Two equal rooms joined by three doors

The hard box 0 < x < 16, 0 < y < 10 has a thin hard wall at x = 8, open for 0 < y < 4, 6 < y < 7 and 8 < y < 9. Bound the lowest levels of the continuum −∇².

Bounds, including those on the lowest level's shift, are rounded outwards (lower ones down, upper ones up). Gaps and the shift come from the printed numbers.

Without the wall, the first levels are 89π²/6400 = 0.1372 and 41π²/1600 = 0.252909. With the doors shut, the first is 41π²/1600 = 0.252909. At energy E, the mode sin qy with q = mπ/10 has κ = √(q² − E), and with unit value at the wall and zero at both ends, its slope drops there by D = 2κ coth 8κ.

Weinstein's method lowers the levels by relaxing ψ = 0 on the wall to the single condition ∫gψ dy = 0. Take g = 12 on (4, 4.25), 4 on (4.25, 5.75), 7 on (5.75, 6), 6 on (7, 7.25), 3 on (7.25, 7.75), 4 on (7.75, 8), 3 on (9, 9.25) and 1 on (9.25, 10), so that G = ∫g sin qy dy = [12 cos(4q) − 8 cos(17q/4) + 3 cos(23q/4) − 7 cos(6q) + 6 cos(7q) − 3 cos(29q/4) + cos(31q/4) − 4 cos(8q) + 3 cos(9q) − 2 cos(37q/4) − cos(10q)]/q. At E = 0.229:

m | κ | D | G | G²/D ≤
1 | 0.360976i | −2.7834 | 13.6628 | −67.06
2 | 0.407166 | 0.8167 | −3.835 | 18.01
3 | 0.8120 | 1.624 | −5.342 | 17.58
4 | 1.162 | 2.324 | −1.877 | 1.52
5 | 1.496 | 2.992 | 4.061 | 5.52
6 | 1.823 | 3.646 | 3.375 | 3.13
7 | 2.1464 | 4.293 | −2.755 | 1.77
8 | 2.4673 | 4.935 | −2.510 | 1.28
9 | 2.7866 | 5.573 | 1.875 | 0.64
10 | 3.105 | 6.210 | −2.640 | 1.13

The later terms add at most 13.13, for a total of at most −3.35. A negative total means that the constraint removes the one level below E, so λ₁ ≥ 0.229. From above, let ψ solve −∇²ψ = Eψ in each room. Across the doors it is piecewise linear, with 0 at the ends and 6 at 2, 5 at 3.5, 2 at 6.5 and 1 at 8.5. Its transform is F = [11/3 sin(2q) + 28/3 sin(7q/2) − 10 sin(4q) − 4 sin(6q) + 8 sin(13q/2) − 4 sin(7q) − 2 sin(8q) + 4 sin(17q/2) − 2 sin(9q)]/q². At E = 0.234:

m | κ | D | F | F²D ≤
1 | 0.36784i | −3.650 | 10.850 | −429.6
2 | 0.4010 | 0.8046 | 11.867 | 113.4
3 | 0.8089 | 1.618 | 9.231 | 137.9
4 | 1.160 | 2.320 | 2.226 | 11.5
5 | 1.4945 | 2.989 | −3.010 | 27.1
6 | 1.822 | 3.644 | −2.902 | 30.7
7 | 2.1453 | 4.291 | 0.791 | 2.7
8 | 2.4663 | 4.933 | 0.990 | 4.9
9 | 2.7857 | 5.571 | −0.369 | 0.8
10 | 3.104 | 6.208 | 0.270 | 0.5

The later terms add at most 80.2, for a total of at most −19.9. This has the sign of ∫|∇ψ|² − Eψ², so λ₁ ≤ 0.234. With several functions of each kind the sums become matrices, whose negative eigenvalues count the levels. The first row below starts afresh, with a constant g on each piece of wall and a single hat function in each door, and later rows subdivide these, most finely near the wall's tips. Levels that the first row already fixes to within 0.05% are left out.

functions g, ψ | λ₁ | λ₃ | λ₅ | λ₁'s gap/shift | time
3, 3 | 0.227 to 0.238 | 0.471 to 0.504 | 0.619 to 0.647 | 50% | 0.2 s
13, 9 | 0.2301 to 0.2323 | 0.4880 to 0.4928 | 0.6255 to 0.6315 | 10% | 0.2 s
24, 21 | 0.23076 to 0.23126 | 0.4890 to 0.4901 | 0.6271 to 0.6286 | 2.3% | 0.3 s
51, 48 | 0.230961 to 0.231010 | 0.4894 to 0.4896 | 0.6277 to 0.6279 | 0.22% | 0.6 s

The shift of λ₁ from the shut room is 0.02189 to 0.02195, and the table divides by the first. This shift is also the splitting from the lowest odd state, since that ignores the doors.